Glauber dynamics of the Ising model with mixed couplings in a field on the square lattice with diagonals

Every site of the square lattice with diagonals (each site has 4 axial bonds and 4 diagonal bonds) has a spin + or −. A configuration's weight has a factor 3/4 per axial bond with equal spins, 10/9 per diagonal bond with equal spins and 2 per +. At rate 1 each site is redrawn given the rest. Bound the generator's least nonzero decay rate Δ, for all large periodic systems whose sides are multiples of 6 cells.

All bounds and ranges are rounded outwards (lower limits down, upper ones up). The percentage width comes from the printed bounds.

Dobrushin's bound. A one-site difference between two coupled copies heals at rate 1. It spreads to a neighbour no faster than its influence, the total variation by which it changes that neighbour's law. So Δ ≥ 1 − Σ influence. Throughout, outside neighbours are treated as independent, even if shared or adjacent, which only adds cases. A site's law, as one neighbour (the partner) changes, with one row for each value of its odds:
other neighbours | odds +:− without the partner | P(+) if the partner is +, − | influence (decimals rounded up)
axial bond (largest only):
axial +++, diagonal ++++ | 625:486 | 625/1273, 1250/1979 | 0.1407
axial +++, diagonal +++− | 25:24 | 25/57, 25/43 | 350/2451
axial +++, diagonal ++−− | 27:32 | 81/209, 9/17 | 504/3553
axial +++, diagonal +−−− | 2187:3200 | 6561/19361, 729/1529 | 0.1380
axial ++−, diagonal ++−− | 3:2 | 9/17, 2/3 | 7/51
axial ++−, diagonal +−−− | 243:200 | 729/1529, 81/131 | 0.1416
axial ++−, diagonal −−−− | 19683:20000 | 59049/139049, 6561/11561 | 0.1429
axial +−−, diagonal −−−− | 2187:1250 | 6561/11561, 1458/2083 | 0.1325
diagonal bond (largest only):
axial ++++, diagonal +++ | 125:144 | 625/1273, 25/57 | 200/3819
axial ++++, diagonal ++− | 45:64 | 25/57, 81/209 | 32/627
axial ++++, diagonal +−− | 729:1280 | 81/209, 6561/19361 | 0.0487
axial +++−, diagonal +++ | 125:81 | 1250/1979, 25/43 | 0.0503
axial +++−, diagonal ++− | 5:4 | 25/43, 9/17 | 38/731
axial +++−, diagonal +−− | 81:80 | 9/17, 729/1529 | 0.0527
axial +++−, diagonal −−− | 6561:8000 | 729/1529, 59049/139049 | 0.0522
axial ++−−, diagonal −−− | 729:500 | 81/131, 6561/11561 | 0.0509
With the largest influences rounded up, 1 − (4·0.1429 + 4·0.0527) gives Δ ≥ 0.2176.

Pairs. Minus the generator is a sum H of projectors hₓ = 1 − (conditional average over site x), which commute unless adjacent, so H² ≥ H + Σ{h,h′} over bonds. Also {h,h′} ≥ −c(h + h′), with c the two sites' maximal correlation given the rest. The largest distinct values:
bond | their odds without each other | joint weights | c²
axial | 19683:20000, 19683:20000 | [[387420489,524880000], [524880000,400000000]] | 0.0204
diagonal | 81:80, 81:80 | [[6561,5832], [5832,6400]] | 0.00277
So the largest c on each bond equals the largest influence, and this gains nothing on Dobrushin.

Clusters. A semidefinite program shares the products in H² among the bonds and the connected sets of k sites, so that each set's Σb{h,h′} + Σah is ≥ 0 for every boundary. Then Δ ≥ 1 − Σa, summed over the sets that contain a site.
k | shapes | boundary cases | Δ ≥ (each a constant) | Δ ≥ (each a depends on the neighbours) | unknowns in the latter | seconds
2 | 2 | 420 | 0.218 | 0.290 | 80 | 0.2
3 | 4 | 15160 | 0.229 | 0.305 | 512 | 40
Without the positive products of non-neighbours, k = 3 gives 0.303.

Upper bound. Δ ≤ ⟨H²⟩/⟨H⟩ for any test function. Take Σεₓuₓ, with u = 1, −1 on +, − and ε changing sign across axial bonds only. With dₓ = hₓuₓ, the ratio is 1 + 2Σ_bonds Re(ε*ε′)⟨dd′⟩/Σ_sites |ε|²⟨d²⟩. Each average lies between its extremes over all boundary conditions of a surrounding patch:
patch | ⟨d²⟩ | ⟨dd′⟩ axial | ⟨dd′⟩ diagonal | Δ ≤
14 sites (0.08 s) | 0.722 to 0.911 | 0.09 to 0.117 | −0.0447 to −0.0295 | 0.476
20 sites (0.9 s) | 0.784 to 0.9 | 0.094 to 0.112 | −0.0434 to −0.0318 | 0.441
Per cell, the last is 1 + (−4·0.094 − 4·0.0318)/(0.9). So 0.305 ≤ Δ ≤ 0.441, a width of 31% of the upper bound.